Casimir bounds for Cr₆Ni₆ as a polyhedron of 2 triangles and 9 quadrilaterals

Sites 1, 3, 4, 8, 9, 10 are Cr³⁺ (s = 3/2); sites 2, 5, 6, 7, 11, 12 are Ni²⁺ (s = 1). H = Σ J Sᵢ·Sⱼ over 21 bonds (model values, cm⁻¹):
J = 20 on 1–2, 2–3, 3–8, 3–9, 4–12, 7–8, 7–10, 8–9, 9–12
J = 12 on 1–6, 4–5, 10–11
J = 8 on 1–8, 2–5, 3–4, 6–7, 9–10, 11–12
J = −4 on 5–6, 5–11, 6–11
Bound E₀, the lowest of its 2,985,984 energies, by splitting H into solvable pieces.

Bounds are rounded outwards (lower ones down, upper ones up). Gaps, the slack and its shares come from the printed numbers.

If H is a sum of pieces, E₀ is at least the sum of their lowest eigenvalues. S(A) sums the spins on the sites A, so S(A)² = Σ s(s+1) + 2Σ Sᵢ·Sⱼ. Two such spins of sizes a and b, coupled to c (written a ⊗ b → c), have S(A)·S(B) = [c(c+1) − a(a+1) − b(b+1)]/2. Images are under the 3 symmetries generated by (1 10 4)(2 7 12)(3 8 9)(5 6 11).

Minimizing each bond, E₀ ≥ −6×20×1×(3/2 + 1) − 3×12×1×(3/2 + 1) − 3×8×(3/2)×(3/2 + 1) − 3×8×1×(1 + 1) − 3×20×(3/2)×(3/2 + 1) − 3×4×1×1 = −765. That would need S₃·S(2,4,8,9) = −2.5 − 3×3.75 = −13.75, below its minimum −9.75.

A star is a site with some of its neighbours. A linear program shares the couplings among stars:
  8 S₁·S(2,6,8) ≥ −8×(3/2)×(7/2 + 1) = −54; likewise S₄·S(3,5,12) and S₁₀·S(7,9,11)
  6 S₂·S(1,3,5) ≥ −6×1×(4 + 1) = −30; likewise S₇·S(6,8,10) and S₁₂·S(4,9,11)
  10 S₃·S(2,8,9) ≥ −10×(3/2)×(4 + 1) = −75; likewise S₈·S(3,7,9) and S₉·S(3,8,12)
  2 S₁·S(2,6) ≥ −2×(3/2)×(2 + 1) = −9; likewise S₄·S(5,12) and S₁₀·S(7,11)
  4 S₂·S(1,3) ≥ −4×1×(3 + 1) = −16; likewise S₇·S(8,10) and S₁₂·S(4,9)
  2 S₅·S(2,4) ≥ −2×1×(5/2 + 1) = −7; likewise S₆·S(1,7) and S₁₁·S(10,12)
  −4 S₅·S₆ ≥ −4×1×1 = −4; likewise S₅·S₁₁ and S₆·S₁₁
Pairs in several pieces get their full J: 8 + 6 + 4 + 2 = 20 on 1–2; 8 + 2×2 = 12 on 1–6; 10 + 6 + 4 = 20 on 2–3; 6 + 2 = 8 on 2–5; 2×10 = 20 on 3–8 (and pairs equivalent by symmetry). So E₀ ≥ −3×54 − 3×30 − 3×75 − 3×9 − 3×16 − 3×7 − 3×4 = −585. No weights do better: ⟨Sᵢ·Sⱼ⟩ = −2 on 1–2, 2–3, 4–12, 7–8, 7–10, 9–12; −2.5 on 1–6, 4–5, 10–11; −2.25 on 1–8, 3–4, 9–10; −1 on 2–5, 6–7, 11–12; −2.75 on 3–8, 3–9, 8–9; 1 on 5–6, 5–11, 6–11 obeys all such inequalities at this energy. But it makes S(3,8,9)² = 11.25 + 2×(−3×2.75) = −5.25, below its minimum 0.75.

Adding triangles:
  8 S₂·S(1,3,5) ≥ −8×1×(4 + 1) = −40; likewise S₇·S(6,8,10) and S₁₂·S(4,9,11)
  8 S₁·S(6,8) ≥ −8×(3/2)×(5/2 + 1) = −42; likewise S₄·S(3,5) and S₁₀·S(9,11)
  12 S₂·S(1,3) ≥ −12×1×(3 + 1) = −48; likewise S₇·S(8,10) and S₁₂·S(4,9)
  10 S(3,8,9)² ≥ 10×(1/2)×(3/2) = 7.5
  4 S₁·S₆ ≥ −4×1×(3/2 + 1) = −10; likewise S₄·S₅ and S₁₀·S₁₁
  −4 S₅·S₆ ≥ −4×1×1 = −4; likewise S₅·S₁₁ and S₆·S₁₁
Pairs in several pieces get their full J: 12 + 8 = 20 on 1–2, 2–3; 8 + 4 = 12 on 1–6 (and pairs equivalent by symmetry). Subtract the squares' s(s+1) terms, 30×3.75 = 112.5. So E₀ ≥ −3×40 − 3×42 − 3×48 + 7.5 − 3×10 − 3×4 − 112.5 = −537. Bicliques such as S(1,3)·S(2,8) gain nothing.

Any state's mean energy bounds E₀ from above. A collinear state with 2, 4, 6, 8, 9, 10 down frustrates 5–6, 6–11, 8–9, 9–10, 11–12 and gives −2×45 − 6×30 − 5×18 − 2×8 − 4 + 2×4 + 8 + 18 + 45 = −301. In a coupled state Sᵢ acts as gᵢS(A) (projection theorem), with g = 1 at first. Joining A to B adds the energy K times the product S(A)·S(B), where K = Σ J gᵢgⱼ over the bonds between them:
  Align S(3,5) to 5/2: g = 2/5 for s = 1 and 3/5 for s = 3/2.
  Align S(7,11) to 2: g = 1/2.
  Align S(8,10) to 3: g = 1/2.
  S₁ with S₆, 3/2 ⊗ 1 → 1/2: product (0.75 − 3.75 − 2)/2 = −2.5, K = 12, energy −30; g scales by (3.75 − 2.5)/0.75 = 5/3 and −2/3.
  S(1,6) with S₂, 1/2 ⊗ 1 → 1/2: product (0.75 − 0.75 − 2)/2 = −1, K = 20×(5/3) = 100/3, energy −100/3; g scales by (0.75 − 1)/0.75 = −1/3 and 4/3.
  S(1,2,6) with S(3,5), 1/2 ⊗ 5/2 → 2: product (6 − 0.75 − 8.75)/2 = −1.75, K = 20×(3/5)×(4/3) + 8×(2/5)×(4/3) − 4×(2/9)×(2/5) = 896/45, energy −1568/45; g scales by (0.75 − 1.75)/6 = −1/6 and 7/6.
  S(1,2,3,5,6) with S₁₂, 2 ⊗ 1 → 3: product (12 − 6 − 2)/2 = 2, K = 0, energy 0; g scales by (6 + 2)/12 = 2/3 and 1/3.
  S(1,2,3,5,6,12) with S₄, 3 ⊗ 3/2 → 3/2: product (3.75 − 12 − 3.75)/2 = −6, K = 8×(7/15) + 12×(14/45) + 20×(1/3) = 212/15, energy −84.8; g scales by (12 − 6)/3.75 = 8/5 and −3/5.
  S(7,11) with S(8,10), 2 ⊗ 3 → 1: product (2 − 6 − 12)/2 = −8, K = 2×20×(1/2)×(1/2) + 12×(1/2)×(1/2) = 13, energy −104; g scales by (6 − 8)/2 = −1 and 2.
  S(1…6,12) with S(7,8,10,11), 3/2 ⊗ 1 → 5/2: product (8.75 − 3.75 − 2)/2 = 1.5, K = 8×(8/81) + 20×(56/75) − 4×(−1/2)×(112/225) + 8×(−1/2)×(−16/405) − 4×(−1/2)×(−16/405) + 8×(−1/2)×(8/15) = 29696/2025, energy 14848/675; g scales by (3.75 + 1.5)/8.75 = 3/5 and 2/5.
  S(1…8,10,11,12) with S₉, 5/2 ⊗ 3/2 → 1: product (2 − 8.75 − 3.75)/2 = −5.25, K = 20×(56/125) + 20×(2/5) + 8×(2/5) + 20×(8/25) = 26.56, energy −139.44.
So E₀ ≤ −30 − 100/3 − 1568/45 − 84.8 − 104 + 14848/675 − 139.44 < −404.42, with S = 1.

method | certified E₀ | relative gap to −453.92
21 bonds | ≥ −765.00 | 69%
+ 90 stars | ≥ −585.00 | 29%
+ 2 triangles | ≥ −537.00 | 18%
+ 9 bicliques | ≥ −537.00 | 18%
+ mixtures of S(A)², S(B)², S(A)·S(B) on pairs, ≤ 6 connected sites, stars or bicliques (0.3 s) | ≥ −501.06 | 10%
SDP, ⟨O†O⟩ ≥ 0 for O linear in the spins (22 moments, <0.1 s) | ≥ −634.13 | 40%
SDP, O quadratic (759 moments, 0.9 s) | ≥ −461.22 | 1.6%
collinear | ≤ −301.00 | 34%
coupled | ≤ −404.42 | 11%
matrix-product state (80 multiplets kept, S = 0, 1 s) | ≤ −453.92 | 0

Uncertified ⟨Sᵢ·Sⱼ⟩, averaged over images, in the matrix-product state (coupled state in brackets): −1.80 (−1.89) on 1–2, −2.21 (−2.12) on 1–6, −2.11 (−1.58) on 1–8, −1.83 (−1.69) on 2–3, −0.89 (−0.43) on 2–5, −1.47 (−1.11) on 3–8, −0.37 (−0.17) on 5–6. The last split's slack, −453.92 + 537 = 83.08, divides among its pieces by how far their means in that state (from unrounded correlations) exceed their minima:
piece | mean | minimum | share with images
8 S₁·S(6,8) | −34.6 | −42 | 27%
10 S(3,8,9)² | 24 | 7.5 | 20%
−4 S₅·S₆ | 1.5 | −4 | 20%
12 S₂·S(1,3) | −43.7 | −48 | 16%
8 S₂·S(1,3,5) | −36.2 | −40 | 14%
4 S₁·S₆ | −8.9 | −10 | 4%
Rounding makes the shares total 101%.